Closed-walk bounds for the Γ-matrix Kitaev model on the doubly decorated CdSO₄ net, K = (3, 3, 1, 2)

Spins 3/2, each with five anticommuting Hermitian matrices Γ that square to 1, sit on the infinite CdSO₄ net with two extra sites in a row on every bond. Its 3D cell has ten sites (A1, A2, B1 to B4, C1 to C4), and B2(1,0,0) is B2 shifted by (1,0,0) cells. Each cell's twelve bonds form four symmetry classes:
class 1, K₁ = 3: A1–B1, A1–B2, A2–B3, A2–B4 (making three-site paths)
class 2, K₂ = 3: B1–B2(1,0,0), B3–B4(0,1,0) (making dimers)
class 3, K₃ = 1: A1–C1, A1–C2, A2–C3, A2–C4 (making three-site paths)
class 4, K₄ = 2: C1–C4(0,0,1), C2–C3 (making dimers)
A site uses a different Γ for each of its bonds in H = Σ K ΓᵢΓⱼ. Bound the ground-state energy per site, e, without assuming a flux sector.

Bounds are rounded outwards (lower ones down, upper ones up). Gaps come from the printed bounds.

Kitaev's mapping turns H into free Majorana fermions with conserved bond signs uᵢⱼ = −uⱼᵢ = ±1. For the best signs, e = −⟨|ε|⟩/2, averaged over the eigenvalues ε of Mᵢⱼ = iKuᵢⱼ. Row sums show |ε| ≤ 8. The moments μₙ = ⟨εⁿ⟩ count closed walks, and odd loops cancel against their reverses. Let w₁ be the mean product of iu around these loops, from −1 (π flux) to 1:
w₁: A1–C1–C4(0,0,1)–A2(0,0,1)–B3(0,0,1)–B4(0,1,1)–A2(0,1,1)–C4(0,1,1)–C1(0,1,0)–A1(0,1,0)–C2(0,1,0)–C3(0,1,0)–A2(0,1,0)–B4(0,1,0)–B3–A2–C3–C2, two 18-site loops a cell
With ΣK² = 20 at A1, 18 at B1 and 5 at C1,
  μ₂ = 66/5
  μ₄ = 1674/5
  μ₆ = 51324/5
  μ₈ = 1677426/5
  μ₁₀ = 56552436/5
  μ₁₂ = 1943582004/5
  μ₁₄ = 67692578544/5
  μ₁₆ = 2380929827346/5
  μ₁₈ = 84378393784068/5 + (419904/5)w₁
  μ₂₀ = 3008258679825564/5 + 14370048w₁

Cauchy–Schwarz gives e ≥ −√μ₂/2 ≥ −1.8166. An even polynomial that touches t = |ε| from above at 2 and 6 uses more:
  10944 + 3760t² − 92t⁴ + t⁶ − 12288t = (t − 2)²(t − 6)²(76 + 16t + t²) ≥ 0.
Averaging gives 12288⟨|ε|⟩ ≤ 200196/5 for any flux. So e ≥ −16683/10240 > −1.6292.

For a trial sector, take u = 1 along each bond as listed, but −1 on A2(0,0,1)–B3(0,0,1), B1(0,0,1)–B2(1,0,1) and C1(0,0,1)–C4(0,0,2), repeated by (1,0,0), (0,1,0) and (0,0,2). Then w₁ = −1, and this sector has μ₄ = 1674/5 and μ₆ = 51324/5. Hölder's inequality gives e ≤ −√(μ₂³/μ₄)/2 ≤ −1.3105, and polynomials under |ε| of degree 8, 12, 16, 20 and 32 give −1.4958, −1.5546, −1.5689, −1.5740 and −1.5811. An uncertified band sum is −1.5857.

Any even polynomial above |ε| on [0, 8] bounds e from below once every loop is given its worst flux. A linear program picks one of each degree, and Sturm's theorem checks it. The last two columns describe the uncertified optimum.
degree | loop types | e ≥ | relative gap to −1.5811 | touches at t | w₁
2 | 0 | −1.8166 | 15% | 3.6 | –
4 | 0 | −1.7258 | 9.2% | 3.2, 8.0 | –
6 | 0 | −1.6240 | 2.7% | 2.1, 5.6 | –
8 | 0 | −1.6171 | 2.3% | 2.1, 5.5, 8.0 | –
10 | 0 | −1.6037 | 1.4% | 1.8, 4.2, 5.9 | –
12 | 0 | −1.6021 | 1.3% | 1.7, 4.0, 5.9, 8.0 | –
14 | 0 | −1.5970 | 1.0% | 1.5, 3.0, 5.0, 6.0 | –
16 | 0 | −1.5960 | 0.94% | 1.4, 2.9, 4.9, 6.0, 8.0 | –
18 | 1 | −1.5925 | 0.72% | 1.1, 2.4, 4.3, 5.4, 6.0 | 1
20 | 1 | −1.5919 | 0.68% | 1.1, 2.3, 4.2, 5.4, 6.0, 8.0 | 1

The best lower bound is the table's entry for degree 20, from a separate polynomial that isn't printed. So −1.5919 ≤ e ≤ −1.5811. The 0.0108 between the bounds is too wide for this energy argument to fix the sign of w₁.